Is Seidl's plan optimal for three electrons with a softened Coulomb repulsion?

On a continuous line, the unit cells from x = 0 to 13 have constant densities ρ = A 0.1, B 0.1, C 0.1, D 0.1, E 0.2, F 0.2, G 0.2, H 0.2, J 0.3, K 0.3, L 0.3, M 0.4, P 0.5. Pairs at distance d repel with w = 1/√(d² + 30.25). V is the least mean repulsion of any plan, a joint distribution of the 3 positions with density ρ.

Bounds on V are rounded outwards (lower ones down, upper ones up), and percentages come from the printed numbers. Numbers after “at least” are rounded down, and those after “within” up, as is the constant κ.

With ∫xρ = 25 and ∫x²ρ = 245.00, the mean d² of a pair is at most (245.00 − 625/3) ≈ 36.7, which would need a fixed centre of mass. As w is falling and convex in d², V ≥ 0.366.

The running totals of ρ are 0.1, 0.2, 0.3, 0.4, 0.6, 0.8, 1, 1.2, 1.5, 1.8, 2.1, 2.5, 3. Seidl's plan puts particles where they reach t, t + 1 and t + 2, for t uniform in (0, 1), moving linearly through
t | positions | repulsion, at the unrounded positions
0 | 0, 7, 10.67 | 0.347
0.1 | 1, 7.5, 11 | 0.358
0.2 | 2, 8, 11.25 | 0.372
0.3 | 3, 8.33, 11.5 | 0.387
0.4 | 4, 8.67, 11.75 | 0.402
0.5 | 4.5, 9, 12 | 0.408
0.6 | 5, 9.33, 12.2 | 0.414
0.8 | 6, 10, 12.6 | 0.428
1 | 7, 10.67, 13 | 0.442
Integrating over t gives V ≤ 0.40198028. The plan would be optimal if w were convex in d, but w is concave below d ≈ 3.89. The tangent at d = 7 stays under w down to 0, and using it on that stretch makes w convex and gives V ≥ 0.39124087. The two differ because neighbours come within 2.34.

A plan on cell centres becomes a continuous one, with the same distances, when all particles slide together across their cells. This one gives V ≤ 0.40091:
probability | cells | d | repulsion, rounded
0.1 | AJM | 8, 11, 3 | 0.10301 + 0.08131 + 0.15962 = 0.34394
0.1 | BJM | 7, 10, 3 | 0.11233 + 0.08762 + 0.15962 = 0.35957
0.1 | CJM | 6, 9, 3 | 0.12286 + 0.09481 + 0.15962 = 0.37729
0.1 | DLL | 7, 7, 0 | 0.11233 + 0.11233 + 0.18182 = 0.40648
0.1 | EKP | 5, 8, 3 | 0.13453 + 0.10301 + 0.15962 = 0.39716
0.1 | ELM | 6, 7, 1 | 0.12286 + 0.11233 + 0.17889 = 0.41408
0.2 | FKP | 4, 7, 3 | 0.14704 + 0.11233 + 0.15962 = 0.41899
0.2 | GHP | 1, 6, 5 | 0.17889 + 0.12286 + 0.13453 = 0.43628

For a lower bound, take any plan and round each coordinate up or down at random, independently and without bias, to a mesh of spacing h. That adds a variance of h²/6 on average, so if w″ ≤ κ the repulsion rises by at most κh²/6 for each pair, or κh²/2 in all. Here w″ peaks at d² = 45.375, and κ = 0.00122 suffices. Whatever the plan, each cell's weight goes equally to its ends, giving node occupations m. So for any potential u on the nodes, the rounded plan costs at least the mesh bound, Σmu + min(repulsion − Σu), minimized over all their configurations. For h = 1, with an optimal u rounded:
x = 0, 1, 2, 3, 4, 5, 6, 7, 8, 9, 10, 11, 12, 13: m = 0.05, 0.1, 0.1, 0.1, 0.15, 0.2, 0.2, 0.2, 0.25, 0.3, 0.3, 0.35, 0.45, 0.25; u = 0, 0.01494, 0.03178, 0.05029, 0.07014, 0.09199, 0.11503, 0.13357, 0.14231, 0.14357, 0.14231, 0.13392, 0.11573, 0.0927
Rounded down, Σmu is 0.331807 and the minimum is 0.067691, with particles at 6, 9 and 13.

Finer meshes, with upper bounds from sliding plans across cells of side h (the best of which stands for V in gap/V), give
h | nodes | mesh bound | κh²/2, rounded up | V ≥ | V ≤ | gap/V | time
1 | 14 | 0.39949 | 0.00061 | 0.39888 | 0.40091 | 0.51% | 0.02 s
1/2 | 27 | 0.39999 | 0.00016 | 0.39983 | 0.40039 | 0.14% | 0.02 s
1/4 | 53 | 0.400141 | 0.000039 | 0.400102 | 0.400234 | 0.033% | 0.04 s
1/8 | 105 | 0.400175 | 0.000010 | 0.400165 | 0.400198 | 0.0082% | 0.2 s
1/16 | 209 | 0.4001839 | 0.0000024 | 0.4001815 | 0.4001898 | 0.0021% | 1 s
1/32 | 417 | 0.40018616 | 0.00000060 | 0.40018556 | 0.40018769 | 0.00053% | 6 s

In the finest mesh plan, particles can coincide, and the centre of mass has variance 0.71, against 1.5 in Seidl's. A particle's mean distance to its nearest neighbour, by its cell, is (uncertified)
cell | A | B | C | D | E | F | G | H | J | K | L | M | P
Seidl's plan | 6.75 | 6.25 | 5.67 | 5.00 | 4.50 | 4.17 | 3.83 | 3.48 | 3.12 | 2.80 | 2.84 | 3.19 | 2.67
mesh plan | 7.48 | 6.83 | 6.17 | 6.57 | 5.62 | 3.92 | 1.26 | 1.45 | 3.27 | 2.65 | 0.56 | 2.60 | 3.78

The best of these bounds are 0.40018556 ≤ V ≤ 0.40018769, so Seidl's plan is too high by at least 0.44%. Changing the range in w = 1/√(d² + s), and taking the better of the mesh h = 1/16 and the bounds from Seidl's plan:
s | V ≥ | V ≤ | Seidl's plan | which is
2.25 | 0.6340 | 0.6341 | 0.6341 | optimal, as the tangent at d = 1.91 leaves w unchanged at all its distances
12.25 | 0.505415 | 0.505434 | 0.505585 | too high by at least 0.029%
81 | 0.28473 | 0.28474 | 0.28707 | too high by at least 0.81%
272.25 | 0.171570 | 0.171571 | 0.172388 | too high by at least 0.47%